Error bounds on the spatial extent of 2-fluorophenol

2-Fluorophenol, C₆H₅FO, is the planar ring C(OH)–C(F)–CH–CH–CH–CH, numbered 1 to 6 in that order, with O7 on C1 and F8 on C2. The ring atoms lie on a circle in the yz plane, with z pointing from its centre to C1 and numbers increasing from +z towards +y, and outside bonds are radial (120° angles within substituents, O–H turned towards the next ring atom). It has C1–C2 = 1.40, C2–C3 = 1.39, C3–C4 = 1.40, C4–C5 = 1.40, C5–C6 = 1.40, C6–C1 = 1.40, C1–O7 = 1.35, C2–F8 = 1.35, O–H = 0.97 and C–H = 1.09 Å. Ĥ is the Coulomb Hamiltonian of 10 π electrons (48 more are frozen) in 8 orbitals: π₁² π₂² π₃² π₄² π₅² of Hartree–Fock (RHF) in cc-pVDZ, and the 3 virtual π combinations closest to the STO-3G space. Its rounded integrals define a finite-basis problem, not the continuum one. Energies are in mEh, with totals counted from E(RHF) = −404.436 Eh. The Fock levels are π₁ −701 (83% on F8), π₂ −591 (63% on O7), π₃ −486 (21% on C4), π₄ −346, π₅ −319 (30% on C4), π₆ 224 (27% on C3), π₇ 234 (34% on C1) and π₈ 453. Percentages are uncertified weights of orbitals on atoms and, below, of vectors in excitations i → a of the RHF determinant (only the largest are listed).

ψ is the lowest of 1176 ¹A′ states (in Cs), and A is the spatial extent, Σr² over the 10 active electrons, about the centre of nuclear charge (in a₀²). Operators are projected on these states. Atomic orbitals are the valence STO-3G functions, projected on the active orbitals and Löwdin-orthogonalized. Enclose ⟨A⟩ in ψ from the means E, a and standard deviations σ, Δ of Ĥ, A in trial states φ: the normalized Møller–Plesset wavefunctions through a given order. A sharp floor under the second level may be used. Bounds are rounded outwards. Widths are taken from the printed bounds; other table entries, intermediate steps and diagnostics use unrounded values.

As an exception, ratios quoted in the text come from the printed numbers. Bounds on sin θ are rounded up, and the worst-case cos θ down.

The one-electron matrix of A has the rounded eigenvalues 5.62, 5.68, 11.41, 12.23, 17.52, 17.98, 18.4, 19.16. Filling the unrounded ones from either end with 5 pairs gives A₋ = 104.9 ≤ A ≤ A₊ = 170.6. Shell by shell, RHF gives 2×16.762 (π₁) + 2×15.732 (π₂) + 2×14.666 (π₃) + 2×12.872 (π₄) + 2×13.293 (π₅) ≈ 146.65. The determinant's Δ² = 2×2.42² (π₂ → π₇) + 2×2.37² (π₄ → π₆) + 2×2.04² (π₅ → π₆) + 2×1.94² (π₅ → π₇) + 2×1.93² (π₄ → π₇) + 2×1.55² (π₁ → π₆) + … ≈ 7.77², and its σ² = 229² is 17% π₄ π₅ → π₆ π₇, 12% π₄² → π₆² and 10% π₃ π₄ → π₆ π₈. The second ¹A′ level (44% π₅ → π₆), rounded down, is β = 170. A verified Cholesky factorization of Ĥ − β plus a rank-one term proves that only ψ lies below it (this step needs the whole matrix, and is not timed below).

Write ψ = φ cos θ + χ sin θ, with χ ⊥ φ. Any admixture of levels above β adds to the spread of φ's energy, so (Temple, Eckart) tan θ ≤ σ/(β − E), which for order 1 is 99.25/(170 + 52.3): at worst, sin θ = 0.4077 and cos θ = 0.9131. If B ⪰ 0 has mean b in φ, Cauchy–Schwarz gives ⟨B⟩ ≥ ⟨ψ|B|φ⟩²/b ≥ (b cos θ − Δ sin θ)²/b for a positive bracket (Weinhold). Here a = 146.59 and Δ = 7.076. For B = A − 104.9 the bracket is 41.69×0.9131 − 7.076×0.4077 = 35.18, so ⟨A⟩ ≥ 104.9 + 35.18²/41.69 ≈ 134.5. For B = 170.6 − A the bracket is 24.01×0.9131 − 7.076×0.4077 = 19.04, so ⟨A⟩ ≤ 170.6 − 19.04²/24.01 ≈ 155.6.

The same steps for each trial state, with the milliseconds taken to find it, give:
φ | dimension | ms | E | σ | a | Δ | sin θ ≤ | lower | upper
RHF | 1 | <0.1 | 0.0 | 229 | 146.65 | 7.77 | 0.804 | 113.1 | 168.0
order 1 | 136 | 0.9 | −52.3 | 99.3 | 146.59 | 7.08 | 0.408 | 134.5 | 155.6
order 2 | 901 | 2 | −62.6 | 55.2 | 146.53 | 6.89 | 0.231 | 141.2 | 150.9
order 3 | 1176 | 2 | −65.8 | 31.9 | 146.50 | 6.80 | 0.134 | 143.9 | 148.8
order 4 | 1176 | 3 | −66.8 | 18.1 | 146.48 | 6.75 | 0.0761 | 145.2 | 147.7
order 6 | 1176 | 3 | −67.2 | 5.36 | 146.45 | 6.70 | 0.0227 | 146.12 | 146.77
order 8 | 1176 | 4 | −67.2 | 1.37 | 146.44 | 6.68 | 0.00579 | 146.36 | 146.52

The RHF value, 146.649, is first excluded by order 8, and that proves that correlation in this space lowers ⟨A⟩ by 0.12 to 0.29 a₀². The width at order 8 is 77% of 0.208, the distance from RHF's 146.649 to the uncertified true 146.441.

Diagonalization (uncertified) gives E₀ = −67.22 and ⟨A⟩ = 146.441, and locates the slack. For some of the trial states, the table compares the bound on sin θ that an exact E₀ would allow with the true value, and then shows what the error χ is made of and how much it changes ⟨A⟩:
φ | E − E₀ | Eckart's √((E − E₀)/(β − E₀)) | true sin θ | χ | unsigned cosine of χ and (A − a)φ | linear term, sin 2θ ⟨χ, Aφ⟩ | ⟨A⟩ − a
order 1 | 15 | 0.26 | 0.16 | 86% doubles | 0.046 | −0.10 | −0.15
order 2 | 4.6 | 0.14 | 0.088 | 78% doubles | 0.064 | −0.078 | −0.093
order 3 | 1.4 | 0.078 | 0.049 | 73% doubles | 0.082 | −0.054 | −0.058
order 4 | 0.43 | 0.043 | 0.026 | 67% doubles | 0.095 | −0.033 | −0.034
order 6 | 0.031 | 0.012 | 0.0065 | 53% doubles | 0.10 | −0.0091 | −0.0092

At order 2, the bound on sin θ is 2.6 times the truth: it allows for an error only 237 above E₀, while the root-mean-square excitation is 630. For order 2, (A − a)φ is 93% singles and χ mainly doubles, and taking the two as parallel overstates the linear term 16-fold.

With order 8's sin θ ≤ 0.00579, other observables are bounded too:
observable | range | RHF | a | Δ | lower | upper
dipole moment μ_z, Σqz over all charges q, about the centre of nuclear charge (in D) | [−29.1, 50.8] | −0.68 | −0.77 | 5.86 | −0.84 | −0.69
double occupancy of C6, n↑n↓ in its atomic π orbital | [0, 1] | 0.2788 | 0.2061 | 0.405 | 0.2014 | 0.2109